Ranking 5 shapes of H₅⁴⁺

Shape I: Sites 1–5 are fixed at (0,2,1), (1,1,0), (2,0,1), (2,2,1) and (3,3,2), in units of 2.2/√3.
Shape II: Sites 1–5 are fixed at (0,1,0), (1,0,0), (1,2,0), (2,1,0) and (3,1,1), in units of 2.2/√2.
Shape III: Sites 1–5 are fixed in the xy plane at (0,1), (1,0), (1,2), (3,2) and (5,2), with x in units of 1.1 and y in units of 1.1√3.
Shape IV: Sites 1–5 are fixed in the xy plane at (0,0), (1,1), (3,1), (5,1) and (6,2), with x in units of 1.1 and y in units of 1.1√3.
Shape V: Sites 1–5 are fixed at (0,0,0), (1,1,1), (2,2,0), (3,3,1) and (4,4,2), in units of 2.2/√3.
Each site holds a proton. An electron in ℝ³ has H = −½Δ − Σ Zᵢ/rᵢ in atomic units, Zᵢ being the 5 charges and rᵢ its distances to them. How do I, II, III, IV and V rank by the ground energy E, and by E + U with the nuclear repulsion U?

Bounds are rounded outwards (lower ones down, upper ones up). Differences and the percentage come from the printed bounds.

First, each one's point group, its repulsion, and the upper bound from an atomic orbital exp(−Zᵢrᵢ) on the best site:
I (Cs): U = 4/2.2 + 2/√(19.36/3) + 1/√(38.72/3) + 2/√(53.24/3) + 1/4.4 is in [3.585858, 3.585859]. Site 4 feels the potential 2/2.2 + 2/2.54 ≈ 1.70, and gives E ≤ −2.14.
II (Cs): U = 5/2.2 + 2/√9.68 + 2/√14.52 + 1/√24.2 is in [3.643694, 3.643695]. Site 4 feels the potential 3/2.2 + 1/3.11 ≈ 1.69, and gives E ≤ −2.12.
III (Cs): U = 4/2.2 + 2/√14.52 + 2/4.4 + 2/√33.88 is in [3.141195, 3.141196]. Site 3 feels the potential 2/2.2 + 1/3.81 + 1/4.4 ≈ 1.40, and gives E ≤ −1.86.
IV (C₂h): U = 4/2.2 + 2/√14.52 + 1/4.4 + 2/√33.88 + 1/√58.08 is in [3.045138, 3.045139]. Site 3 feels the potential 2/2.2 + 2/3.81 ≈ 1.43, and gives E ≤ −1.89.
V (Cs): U = 4/2.2 + 2/√(38.72/3) + 1/4.4 + 2/√(91.96/3) + 1/√58.08 is in [3.094608, 3.094609]. Site 3 feels the potential 2/2.2 + 1/3.59 + 1/4.4 ≈ 1.41, and gives E ≤ −1.87.

By Lieb's monotonicity theorem, E can't fall if none of the 10 distances shrinks.
E(II) ≤ E(III): going from one to the other stretches R₁₄ from 3.11 to 3.81, R₁₅ from 4.92 to 5.82, R₂₃ from 3.11 to 3.81, R₂₄ from 2.2 to 4.4, R₂₅ from 3.81 to 5.82 and R₃₅ from 3.81 to 4.4.
E(II) ≤ E(IV): sending II's sites 1–5 to IV's 2, 1, 3, 4, 5 stretches R₁₄ from 3.11 to 4.4, R₁₅ from 4.92 to 5.82, R₂₃ from 3.11 to 3.81, R₂₄ from 2.2 to 5.82 and R₂₅ from 3.81 to 7.62.
E(II) ≤ E(V): sending II's sites 1–5 to V's 2, 1, 3, 4, 5 stretches R₁₄ from 3.11 to 3.59, R₁₅ from 4.92 to 5.54, R₂₃ from 3.11 to 3.59, R₂₄ from 2.2 to 5.54, R₂₅ from 3.81 to 7.62 and R₃₅ from 3.81 to 4.4.

Write E = −k²/2. Relative to −½Δ + k²/2, each k/rᵢ has the eigenvalue 1/n on the nth shell of Sturmians (hydrogen orbitals with exponent k) about its site. Raising these to 1/(N+1) past shell N can only strengthen the attraction, and dropping them only weaken it, so finite matrices enclose E (Birman–Schwinger). The table has these enclosures, and how many of the 10 pairs they order.
N | I | II | III | IV | V | by E | by E+U | time
2 | [−2.89, −1.51] | [−2.89, −1.51] | [−2.84, −1.27] | [−2.84, −1.23] | [−2.85, −1.27] | 0 | 0 | 80 ms
4 | [−2.38, −2.16] | [−2.37, −2.17] | [−2.16, −1.79] | [−2.13, −1.72] | [−2.16, −1.77] | 4 | 0 | 90 ms
6 | [−2.333, −2.292] | [−2.330, −2.291] | [−2.069, −1.983] | [−2.04, −1.92] | [−2.07, −1.96] | 6 | 7 | 0.2 s
8 | [−2.325, −2.307] | [−2.323, −2.305] | [−2.053, −2.022] | [−2.012, −1.976] | [−2.049, −2.014] | 8 | 9 | 0.7 s
11 | [−2.3205, −2.3137] | [−2.3186, −2.3120] | [−2.047, −2.034] | [−2.005, −1.991] | [−2.042, −2.029] | 8 | 9 | 4.5 s

N = 11 leaves open I/II, III/V in E, and IV/V in E + U. The ground state is invariant under its point group, and the same shells give a floor ρ under the second invariant level. So an invariant Gaussian trial function with variance σ² has Temple's E ≥ ⟨H⟩ − σ²/(ρ − ⟨H⟩).
I: 359 functions (7.7 s) give E ≤ ⟨H⟩ ≤ −2.317983 and σ² ≤ 4.66×10⁻⁵; with ρ = −1.89, E(I) ≥ −2.317983 − 4.66×10⁻⁵/0.427983 ≥ −2.31810.
II: 359 functions (7.9 s) give E ≤ ⟨H⟩ ≤ −2.316152 and σ² ≤ 5.39×10⁻⁵; with ρ = −1.93, E(II) ≥ −2.316152 − 5.39×10⁻⁵/0.386152 ≥ −2.31630.
III: 410 functions (10 s) give E ≤ ⟨H⟩ ≤ −2.042215 and σ² ≤ 3.46×10⁻⁵; with ρ = −1.83, E(III) ≥ −2.042215 − 3.46×10⁻⁵/0.212215 ≥ −2.04238.
IV: 214 functions (4.7 s) give E ≤ ⟨H⟩ ≤ −1.9996167 and σ² ≤ 3.63×10⁻⁵; with ρ = −1.58, E(IV) ≥ −1.9996167 − 3.63×10⁻⁵/0.4196167 ≥ −1.999704.
V: 410 functions (10 s) give E ≤ ⟨H⟩ ≤ −2.037267 and σ² ≤ 3.84×10⁻⁵; with ρ = −1.82, E(V) ≥ −2.037267 − 3.84×10⁻⁵/0.217267 ≥ −2.03745.

With the best bounds above, the differences in E are II − I in [0.00168, 0.00195], III − II in [0.27377, 0.27409], V − III in [0.00476, 0.00512] and IV − V in [0.03756, 0.03784]. So I < II < III < V < IV. The widest enclosure is 0.057% of the least difference between I and IV, 0.318279. Despite a smaller U, I binds the electron better than II. The single orbitals wrongly put IV below III, V below III and IV below V. The differences in E + U are V − IV in [0.01163, 0.01191], III − V in [0.04147, 0.04183], I − III in [0.16877, 0.16907] and II − I in [0.05951, 0.05979]. So IV < V < III < I < II.